Lehmann's bounds on two ¹Σ⁺ levels of two electrons on charges 1, 1/2 and 1/2 (line, R = 2 bohr)

Two electrons move in the continuum around fixed point charges: X(1), X(2) and X(3) lie on a line in that order, with spacing R, where R = 2. In atomic units Ĥ = h₁ + h₂ + 1/r₁₂, with h = −∇²/2 − 1/r_X(1) − (1/2)/r_X(2) − (1/2)/r_X(3). Energies omit the Coulomb energy among the centres, (1/4)/2 + (1/2)/2 + (1/2)/4 = 0.5. The point group is C∞v, of whose rotations about the z axis only multiples of 45° are used to sort the states. In the sector ¹Σ⁺ (totally symmetric), the levels are E₀ ≤ E₁ ≤ …, with each multiplet counted once. Enclose the lowest few together.

Energy bounds are rounded outwards (lower ones and ρ down, upper ones up), and certified gaps are rounded up. The height above E₀ and its percentage come from the printed bounds.

The states of h below −0.096 are counted by the eigenvalues above 1 of its Birman–Schwinger kernel. Expanding that in 1518 Sturmians, with a bound on the rest, shows that eigenvalue number 31 is at most 0.97, so there are only 30: 10×σ + 6×π + 3×δ + φ. Gaussian orbitals |i⟩ approximate those, and 3×σ + 2×π more allow for correlation. Bounds on their residuals prove h ≥ Σ eᵢ|i⟩⟨i| − 0.096(1 − P), where P projects on all 37. These are the main ones used below, with their radius about the centre of charge, their mean inverse distance from each kind of centre (which shows where they sit) and their e:

orbital | √⟨r²⟩ | ⟨1/r_X(1)⟩ | ⟨1/r_X(2)⟩ | ⟨1/r_X(3)⟩ | e
1σ | 1.92 | 0.94 | 0.63 | 0.31 | −0.9054
2σ | 2.72 | 0.48 | 0.56 | 0.59 | −0.5818
3σ | 4.80 | 0.30 | 0.33 | 0.25 | −0.3276
4σ | 4.8 | 0.31 | 0.28 | 0.33 | −0.2718
5σ | 6.5 | 0.21 | 0.22 | 0.22 | −0.2307
6σ | 9.5 | 0.15 | 0.17 | 0.14 | −0.1657

Without repulsion a configuration has its bare energy, the sum of its e. A state with an electron outside P is only known to lie above −0.9054 − 0.096 = −1.0014, a ceiling on every bound from these orbitals. Bazley's projection restores part of the repulsion: by Cauchy–Schwarz, 1/r₁₂ is at least the operator that is (Q r₁₂ Q)⁻¹ on a set Q of configurations and 0 elsewhere, so that replacement lowers every level.

Alone in Q, a configuration is lifted by 1/⟨r₁₂⟩, which is less than its true ⟨1/r₁₂⟩, while the others stay at their bare energies. The lowest few are:

sector | configuration | bare | ⟨r₁₂⟩ | bare + 1/⟨r₁₂⟩ | ⟨1/r₁₂⟩
¹Σ⁺ | (1σ)² | −0.9054 − 0.9054 = −1.8108 | 2.185 | −1.35 | 0.615
¹Σ⁺ | 1σ 2σ | −0.9054 − 0.5818 = −1.4872 | 2.870 | −1.14 | 0.491
¹Σ⁺ | 1σ 3σ | −0.9054 − 0.3276 = −1.2330 | 4.549 | −1.01 | 0.316
¹Σ⁺ | 1σ 4σ | −0.9054 − 0.2718 = −1.1772 | 4.853 | −0.97 | 0.291
¹Σ⁺ | (2σ)² | −0.5818 − 0.5818 = −1.1636 | 3.247 | −0.86 | 0.429
¹Σ⁺ | 1σ 5σ | −0.9054 − 0.2307 = −1.1361 | 6.294 | −0.98 | 0.206
¹Σ⁺ | 1σ 6σ | −0.9054 − 0.1657 = −1.0711 | 8.954 | −0.96 | 0.157

That projection supplies a ρ ≤ Eₙ. Take the lowest n Ritz functions ψ of K correlated Gaussians, with upper bounds λ and residuals r = (Ĥ − λ)ψ. If their matrix of (Ĥ − x)(Ĥ − ρ) has k negative eigenvalues, then at least k levels lie between x and ρ, so Eₙ₋ₖ > x. That is Lehmann's bound. Even with half its kinetic energy, h is certified to stay above −1.45. So with T the electrons' kinetic energy and any s > 0, Ĥ + c ≥ (T + s)/2 for c = 2.9 + s/2. Dividing the product by Ĥ + c gives a weighted bound, in which (ρ + c)μ takes the place of ‖r‖² when x is near λ, for a certified μ ≥ 2⟨r|(T + s)⁻¹|r⟩. For comparison, "one by one" estimates the gap from applying that to single functions from the top down, each taking as its ρ the better of the result for the level above and Bazley's bound on it.

¹Σ⁺ has 13·14/2 (σ⊗σ) + 8·9/2 (π⊗π) + 3·4/2 (δ⊗δ) + 1·2/2 (φ⊗φ) = 134 configurations. With Q made from the lowest orbitals:

orbitals | size of Q | E₀ ≥ | E₁ ≥ | E₂ ≥
1 | 1 | −1.4872 | −1.3532 | −1.2330
2 | 3 | −1.3560 | −1.2330 | −1.1772
4 | 4 | −1.3535 | −1.2330 | −1.1772
5 | 7 | −1.3485 | −1.1772 | −1.1361
7 | 16 | −1.3474 | −1.1167 | −1.0711
13 | 22 | −1.3464 | −1.1156 | −1.0711
18 | 47 | −1.3450 | −1.1149 | −1.0324
30 | 83 | −1.3440 | −1.1143 | −1.0095
33 | 101 | −1.3423 | −1.1103 | −1.0093
37 | 134 | −1.3308 | −1.1051 | −1.0075

Take n = 2, ρ = −1.008, s = 1 and c = 3.4. In brackets is each Ritz value's gap to its weighted lower bound, with both rounded outwards:

K | λ₀ | λ₁ | seconds
8 | −1.299 (0.759) | −1.066 (0.472) | 0.4
16 | −1.312 (0.148) | −1.085 (0.293) | 0.8
32 | −1.316 (0.022) | −1.092 (0.085) | 1.6
64 | −1.3177 (0.0032) | −1.093 (0.016) | 4.2
128 | −1.31792 (0.00038) | −1.0936 (0.0016) | 13
256 | −1.317939 (0.000035) | −1.09366 (0.00019) | 44

At K = 256, the certified gaps compare with the estimates from the matrix's diagonal alone:

level | ‖r‖²/(ρ − λ) | unweighted gap | μ(ρ + c)/(ρ − λ) | weighted gap | one by one
E₀ | 0.00996/0.309939 ≈ 0.032 | 0.033 | 4.42×10⁻⁶·2.392/0.309939 ≈ 3.4×10⁻⁵ | 0.000035 | 4.5×10⁻⁵
E₁ | 0.00996/0.08566 ≈ 0.12 | 0.12 | 6.62×10⁻⁶·2.392/0.08566 ≈ 0.00018 | 0.00019 | 0.00018

level | leading configurations (uncertified) | best enclosure | height above E₀
E₀ | (1σ)² 78%, 1σ 2σ 11% | [−1.317974, −1.317939] | —
E₁ | 1σ 2σ 57%, 1σ 4σ 18% | [−1.09385, −1.09366] | [0.224089, 0.224314] (±0.050%)